Nine impenetrable particles of unequal masses

Point particles of masses 4, 2, 1, 2, 1, 2, 3, 3 and 4 keep that order in a hard box of length 1. H = −Σ(1/mᵢ)∂ᵢ², and ψ vanishes at every contact, so this is a billiard in a 9-simplex. Bound its ground energy E, in units of π².

Bounds are rounded outwards (lower ones down, upper ones up). Percentages come from the printed bounds.

Equal masses m are free fermions with E = 285/m, and adding mass lowers E, so 285/4 ≤ E ≤ 285.

Let s₀, …, s₉ be the gaps. Their product φ is positive, and its local energy Hφ/φ, whose minimum is a lower bound (Barta), is 1/(2s₀s₁) + 1/(s₁s₂) + 2/(s₂s₃) + 1/(s₃s₄) + 2/(s₄s₅) + 1/(s₅s₆) + 2/(3s₆s₇) + 2/(3s₇s₈) + 1/(2s₈s₉). Apply AM–GM with the weights (6, 5, 8, 4, 8, 5, 5, 4, 6)/51. The resulting monomial is least at s = (6, 11, 13, 12, 12, 13, 10, 9, 10, 6)/102, so π²E ≥ 8×51³/(6¹²·8²⁰·9⁹·10³⁰·11¹¹·12²⁸·13²⁶·15⁵·24¹²)^(1/51), or E ≥ 81.76.

Dropping the kinetic energy of every (k + 1)-th particle turns it into a wall that may stand anywhere. A block between walls costs e/length², and by Hölder the blocks together cost at least (Σ∛e)³. Unequal blocks are triangles and tetrahedra, certified by finite elements. Their e and all cube roots are rounded down.

k | frozen particles | blocks' masses and e | cost
1 | 1, 3, 5, 7, 9 | (2) 1/2; (2) 1/2; (2) 1/2; (3) 1/3 | (0.793 + 0.793 + 0.793 + 0.693)³ ≥ 28.99
1 | 2, 4, 6, 8 | (4) 1/4; (1) 1; (1) 1; (3) 1/3; (4) 1/4 | (0.629 + 1 + 1 + 0.693 + 0.629)³ ≥ 61.67
2 | 1, 4, 7 | (2, 1) 3.643; (1, 2) 3.643; (3, 4) 1.450 | (1.538 + 1.538 + 1.131)³ ≥ 74.45
2 | 2, 5, 8 | (4) 1/4; (1, 2) 3.643; (2, 3) 2.062; (4) 1/4 | (0.629 + 1.538 + 1.272 + 0.629)³ ≥ 67.31
2 | 3, 6, 9 | (4, 2) 1.821; (2, 1) 3.643; (3, 3) 5/3 | (1.221 + 1.538 + 1.185)³ ≥ 61.34
3 | 1, 5, 9 | (2, 1, 2) 8.892; (2, 3, 3) 5.427 | (2.071 + 1.757)³ ≥ 56.09
3 | 2, 6 | (4) 1/4; (1, 2, 1) 11.72; (3, 3, 4) 4.237 | (0.629 + 2.271 + 1.618)³ ≥ 92.22
3 | 3, 7 | (4, 2) 1.821; (2, 1, 2) 8.892; (3, 4) 1.450 | (1.221 + 2.071 + 1.131)³ ≥ 86.52
3 | 4, 8 | (4, 2, 1) 7.518; (1, 2, 3) 8.116; (4) 1/4 | (1.958 + 2.009 + 0.629)³ ≥ 97.08

Each particle moves in k of its k + 1 rows, so E ≥ 28.99 + 61.67 ≥ 90.66, E ≥ (74.45 + 67.31 + 61.34)/2 ≥ 101.5 and E ≥ (56.09 + 92.22 + 86.52 + 97.08)/3 ≥ 110.6. From above, try Πsᵃ, with a power a for each gap.

gap | adjacent Σ1/m | a | Σ(1/m)/(2a − 1) | mean s
s₀ | 1/4 | 1 | 1/4 | 3/39 = 0.077
s₁ | 1/4 + 1/2 = 3/4 | 3/2 | 3/8 | 4/39 = 0.103
s₂ | 1/2 + 1 = 3/2 | 7/4 | 3/5 | 4.5/39 = 0.115
s₃ | 1 + 1/2 = 3/2 | 7/4 | 3/5 | 4.5/39 = 0.115
s₄ | 1/2 + 1 = 3/2 | 7/4 | 3/5 | 4.5/39 = 0.115
s₅ | 1 + 1/2 = 3/2 | 7/4 | 3/5 | 4.5/39 = 0.115
s₆ | 1/2 + 1/3 = 5/6 | 3/2 | 5/12 | 4/39 = 0.103
s₇ | 1/3 + 1/3 = 2/3 | 5/4 | 4/9 | 3.5/39 = 0.090
s₈ | 1/3 + 1/4 = 7/12 | 5/4 | 7/18 | 3.5/39 = 0.090
s₉ | 1/4 | 1 | 1/4 | 3/39 = 0.077

With Σ(2a + 1) = 39 and the fourth column's sum, Dirichlet's integral gives π²E ≤ 38×37×(181/40)/4. A polynomial factor improves on it:

degree | terms | E ≤ | excess over 110.6 | time
0 | 1 | 161.2 | 46% | 7 ms
1 | 10 | 158.8 | 44% | 8 ms
2 | 55 | 147.8 | 34% | 10 ms
3 | 220 | 143.9 | 30% | 90 ms

So 110.6 ≤ E ≤ 143.9, where the lower bound is that of k = 3. The last trial state has the mean gaps (0.069, 0.097, 0.121, 0.122, 0.122, 0.122, 0.100, 0.092, 0.087, 0.068).